Ground-state bootstrap of two coupled Kerr oscillators

Bosonic modes a and b have, with no cut-off on the number of quanta,
  H = a†²a² + a†a + b†²b² − 2b†b − (a†²b + b†a²) − 0.25(a†²b² + b†²a²).
Bound its lowest eigenvalue E₀ on both sides.

Bounds, including derived ones, are rounded outwards (lower ones down, upper ones up). Widths and growth factors come from the printed numbers, and keep two significant digits.

Means are taken in a ground state, averaged over a → −a and complex conjugation, so they are real. The equations of motion are
  [a, H] = 2a†a² − 0.5a†b² − 2a†b + a
  [b, H] = −0.5b†a² + 2b†b² − a² − 2b
Stationarity, ⟨[O, H]⟩ = 0, gives
  O = b: −0.5⟨b†a²⟩ + 2⟨b†b²⟩ − ⟨a²⟩ − 2⟨b⟩ = 0
  O = a²: 4⟨a†a³⟩ − ⟨a†ab²⟩ − 4⟨a†ab⟩ + 4⟨a²⟩ − 0.5⟨b²⟩ − 2⟨b⟩ = 0
  O = b²: −⟨b†a²b⟩ + 4⟨b†b³⟩ − 2⟨a²b⟩ − 0.5⟨a²⟩ − 2⟨b²⟩ = 0
  O = b†a²: 4⟨a†b†a³⟩ + 0.5⟨a†²a²b⟩ − 2⟨b†²a²b⟩ − ⟨a†b†ab²⟩ + ⟨a†²a²⟩ − 4⟨a†b†ab⟩ + 6⟨b†a²⟩ − 0.5⟨b†b²⟩ − 2⟨b†b⟩ = 0
  O = b†²a²: 4⟨a†b†²a³⟩ + ⟨a†²b†a²b⟩ − 4⟨b†³a²b⟩ − ⟨a†b†²ab²⟩ + 2⟨a†²a²b⟩ − 4⟨a†b†ab²⟩ + 0.5⟨a†²a²⟩ + 6⟨b†²a²⟩ − 0.5⟨b†²b²⟩ − 2⟨b†b²⟩ = 0
No operator lowers the ground energy, so ⟨O†[H, O]⟩ ≥ 0:
  O = a: −2⟨a†²a²⟩ + 0.5⟨b†²a²⟩ + 2⟨b†a²⟩ − ⟨a†a⟩ ≥ 0
  O = a†: 2⟨a†²a²⟩ − 0.5⟨b†²a²⟩ − 2⟨b†a²⟩ + 5⟨a†a⟩ + 1 ≥ 0
  O = b: 0.5⟨b†²a²⟩ − 2⟨b†²b²⟩ + ⟨b†a²⟩ + 2⟨b†b⟩ ≥ 0
  O = b†: −0.5⟨b†²a²⟩ + 2⟨b†²b²⟩ − ⟨b†a²⟩ + 2⟨b†b⟩ − 2 ≥ 0
  O = a†a: ⟨b†²a²⟩ + 4⟨b†a²⟩ ≥ 0
  O = a†b: 0.5⟨a†b†²a³⟩ + 2⟨a†²b†a²b⟩ − 0.5⟨b†³a²b⟩ − 2⟨a†b†²ab²⟩ + ⟨a†b†a³⟩ − 2⟨b†²a²b⟩ + 0.5⟨b†²a²⟩ + 7⟨a†b†ab⟩ − 2⟨b†²b²⟩ + ⟨b†a²⟩ + 3⟨b†b⟩ ≥ 0

For a short certificate, H equals −4.8 + Σ v†Gv, where the positive pivots of G's Gaussian elimination show that it is a sum of squares:
  v = (b², a², b†b, b, b†, 1), G = [0.09, −0.25, 0, 0.22, 0, −0.01; −0.25, 1, 0, −1, 0, 0.23; 0, 0, 0.91, −0.04, −0.18, −2; 0.22, −1, −0.04, 1.05, 0.01, −0.21; 0, 0, −0.18, 0.01, 0.04, 0.39; −0.01, 0.23, −2, −0.21, 0.39, 4.694], pivots ≈ 0.090, 0.31, 0.91, 0.016, 0.0041, 0.14
    v†Gv = a†²a² − 0.25(a†²b² + b†²a²) + b†²b² − (a†²b + b†a²) + 0.23(a†² + a²) − 2b†b + 4.734
  v = (a, a†), G = [0.934, −0.23; −0.23, 0.066], pivots ≈ 0.93, 0.0094
    v†Gv = −0.23(a†² + a²) + a†a + 0.066
So E₀ ≥ −4.8.

By themselves, squares O†O with O above degree 2 add nothing, since their leading terms can't cancel. They count in the rows that impose both ⟨O†O⟩ ≥ 0 and ⟨O†[H, O]⟩ ≥ 0. The table has the least and greatest ⟨H⟩ that the constraints allow, for all O up to a degree, from exactly checked semidefinite duals. The width between them is relative to 1.14, the best upper bound's gain over the best coherent state, whose energy is about −2.028.

constraints | free moments | lower | upper | width | seconds
squares only | 21 | −3.648 | none | — | 0.03
both, degree 2 | 33 | −3.648 | −0.617 | 2.7 | 0.09
both, degree 3 | 72 | −3.205 | −2.502 | 0.62 | 0.5
both, degree 4 | 131 | −3.17174871 | −3.124 | 0.042 | 4
both, degree 5 | 214 | −3.17174870 | −3.17174869 | 8.8×10⁻⁹ | 69

A trial state with 30 oscillator states a mode gives E₀ ≤ −3.17174869. With constraints left out at degree 4, and a looser tolerance that alone can cost up to 2×10⁻⁸, each bound's distance from the opposite end of the best interval, [−3.17174870, −3.17174869], grows by the factor in brackets:

restriction | lower | upper
O above degree 2 only annihilates | −3.541 (×1.8×10⁷) | −1.583 (×33)
O above degree 2 has at most one creation operator | −3.17249 (×37000) | −2.455 (×15)
no O above degree 2 mixes modes | −3.339 (×8.4×10⁶) | −2.240 (×20)
⟨O†[H, O]⟩ ≥ 0 only to degree 3, stationarity kept | −3.17174879 (×5.0) | −2.980 (×4.0)
⟨O†O⟩ only to degree 3 | −3.1733 (×78000) | −2.971 (×4.2)

With ⟨H⟩ at most the trial state's energy, the constraints bound other means, beside uncertified values.

mean of | certified at degree 4 | an optimum with squares only
a†a | [0.72637, 0.72638] | 0.88
b†b | [1.98294, 1.98295] | 2.17
a†²a² | [0.97336, 0.97337] | 1.73
a†² + a² | [1.55273, 1.55274] | 1.46
a†b†ab | [1.02740, 1.02741] | 1.92

The best coherent state, rounded to a = 1.1 and b = 1.3, gives E₀ ≤ −2.018. The ratio ⟨a†²a²⟩/⟨a†a⟩² is in [1.8447, 1.8449], so the quanta are bunched. The variance of i(a† − a) is in [0.9000, 0.9001], below the vacuum's 1. The covariance of a†a and b†b is negative, in [−0.41298, −0.41293].